A ground-state bootstrap for the compass chain in a field

Each cell n ∈ ℤ has two spins ½, with Pauli matrices (Xₙ, Yₙ, Zₙ) and (X′ₙ, Y′ₙ, Z′ₙ), and

H = Σₙ [−XₙX′ₙ − Z′ₙZₙ₊₁ − Zₙ − Z′ₙ].

Without a trial state, bound ⟨XₙX′ₙ⟩ and the energy per cell, e, in every translation-invariant ground state.

Bounds are rounded outwards (lower ones down, upper ones up). Widths and percentages come from the printed bounds.

A ground state is stationary and no local operator A can lower its energy, so ⟨[H, A]⟩ = 0 and ⟨A†[H, A]⟩ ≥ 0. For example,

[H, Xₙ] = 2i(−Yₙ − Z′ₙ₋₁Yₙ),
[H, Zₙ] = 2i(YₙX′ₙ),
[H, X′ₙ] = 2i(−Y′ₙ − Y′ₙZₙ₊₁),
[H, Z′ₙ] = 2i(XₙY′ₙ).

A semidefinite program over locally translation-invariant density matrices on four spins (ordered 1, 1′, 2, …) gives only ⟨XₙX′ₙ⟩ ≥ −1. Each line adds one equation, or the real part of one inequality, rescaled and with its strings translated to the origin. It was picked for its gain and brevity, from up to 12 violated ones tried at that step. Its value at the previous optimum and the program's new bound follow.
- A = Z′₁Z₂: ⟨X₁X′₁⟩ ≥ 0 (was −1.00), and now ⟨XₙX′ₙ⟩ ≥ −0.001.
- A = 2Y₁ + 2iZ₁X′₁ − Z₁Y′₁: ⟨7Z′₁ + 10X₁X′₁ + 2Y₁Y′₁ + 9Z′₁Z₂ + 2X₁X′₁Z₂ + 2Z′₁Y₂Y′₂⟩ ≥ 12 (was 0.00), and still ⟨XₙX′ₙ⟩ ≥ −0.001.
- A = 3Z₁ − iY₁X′₁: ⟨Z₁ + Z′₁ + 10X₁X′₁ + 2Z′₁Z₂⟩ ≥ 6 (was 2.90), and now ⟨XₙX′ₙ⟩ ≥ 0.213.
- A = 2Z₁ + 2Z′₁ − iY₁X′₁: ⟨Z₁ + Z′₁ + 9X₁X′₁ − 8Y₁Y′₁ − 4Z₁Z′₁ + 2Z′₁Z₂⟩ ≥ 4 (was 3.49), and now ⟨XₙX′ₙ⟩ ≥ 0.223.

Starting afresh from ⟨XₙX′ₙ⟩ ≤ 1:
- A = X₁Z′₁ + 2iY₁Z′₁ + Z₁X′₁: ⟨5Z₁ − Z′₁ − 2Y₁Y′₁ − 2Z₁Z′₁ + 6Z′₁Z₂ − 2X₁X′₁Z₂ − 2Z′₁Y₂Y′₂⟩ ≥ 4 (was 0.00), and now ⟨XₙX′ₙ⟩ ≤ 0.858.
- A = X₁Y′₁: ⟨Z′₁ − X₁X′₁ + Y₁Y′₁ − X₁X′₁Z₂ + Z′₁Y₂Y′₂⟩ = 0 (was −1.86), and now ⟨XₙX′ₙ⟩ ≤ 0.801.
- A = 2X′₁X₂ + iX′₁Y₂ + iY′₁X₂: ⟨4Z₁ + 4Z′₁ + X₁X′₁ − 4Z′₁Z₂⟩ ≥ 4 (was −1.60), and now ⟨XₙX′ₙ⟩ ≤ 0.511.
- A = X′₁ + 2X₁Z′₁ + 2iY₁Z′₁: ⟨8Z₁ − 9Z′₁ + 2X₁X′₁ − 2Y₁Y′₁ + 9Z′₁Z₂ − 2X₁X′₁Z₂ − 2Z′₁Y₂Y′₂⟩ ≥ 8 (was 3.88), and now ⟨XₙX′ₙ⟩ ≤ 0.309.

Starting afresh from e ≤ 1.762:
- A = 2Z₁ − iX₁Y′₁ − 2iY₁X′₁: ⟨9Z₁ + 9Z′₁ + 9X₁X′₁ − 4Y₁Y′₁ − 4Z₁Z′₁ + 10Z′₁Z₂ + 4Z₁Z₂ + 4Z′₁Z′₂⟩ ≥ 8 (was −23.64), and now e ≤ 0.277.
- A = 2Z₁ + iX₁Y′₁ − 2iY₁X′₁: ⟨Z₁ + Z′₁ + 9X₁X′₁ + 4Y₁Y′₁ + 4Z₁Z′₁ + 10Z′₁Z₂ − 4Z₁Z₂ − 4Z′₁Z′₂⟩ ≥ 8 (was −17.52), and now e ≤ −0.343.
- A = 2X′₁X₂ + iX′₁Y₂ + iY′₁X₂: ⟨4Z₁ + 4Z′₁ + X₁X′₁ − 4Z′₁Z₂⟩ ≥ 4 (was −6.76), and now e ≤ −1.147.

The state may be averaged over complex conjugation and over the Pauli strings that commute with H, which settles many equations. With the remaining ones that fit the window (for single strings A within it), and the inequalities of all A on k adjacent spins, the bounds are as follows. Widths are those of e, relative to the estimate |e| ≈ 3.12432 from the trial state below.

spins | k | equations | ⟨XₙX′ₙ⟩ | e | width / |e| | time
3 | 1 | 0 | −0.001 to 0.715 | −3.1249 to 1.001 | 132% | 0.08 s
4 | 2 | 2 | 0.2460 to 0.2551 | −3.1249 to −3.1177 | 0.23% | 0.1 s
5 | 3 | 10 | 0.24715 to 0.24732 | −3.12434 to −3.12409 | 0.0080% | 0.4 s
6 | 4 | 40 | 0.24705 to 0.24741 (unconverged) | −3.12445 to −3.12418 (unconverged) | 0.0086% | 5 s
7 | 4 | 104 | 0.24722 to 0.24724 | −3.12433 to −3.12431 | 0.00064% | 11 s

A matrix-product state of bond dimension 4 has ⟨XₙX′ₙ⟩ = 0.24723 and proves e ≤ −3.12432. On seven spins:

conditions | ⟨XₙX′ₙ⟩
equations only | −0.854 to 0.854
equations, k = 1 | 0.199 to 0.465
equations, k = 2 | 0.24704 to 0.24731
equations, k = 3 | 0.24720 to 0.24725
equations, k = 4 | 0.24722 to 0.24724
e ≤ −3.12432 only | 0.2464 to 0.2481
equations, k = 4, e ≤ −3.12432 | 0.24722 to 0.24724

Without a trial state, the best bounds are 0.24722 ≤ ⟨XₙX′ₙ⟩ ≤ 0.24724 and −3.12433 ≤ e ≤ −3.12431. They come from the first table's row for seven spins. The programs' certificates are not printed.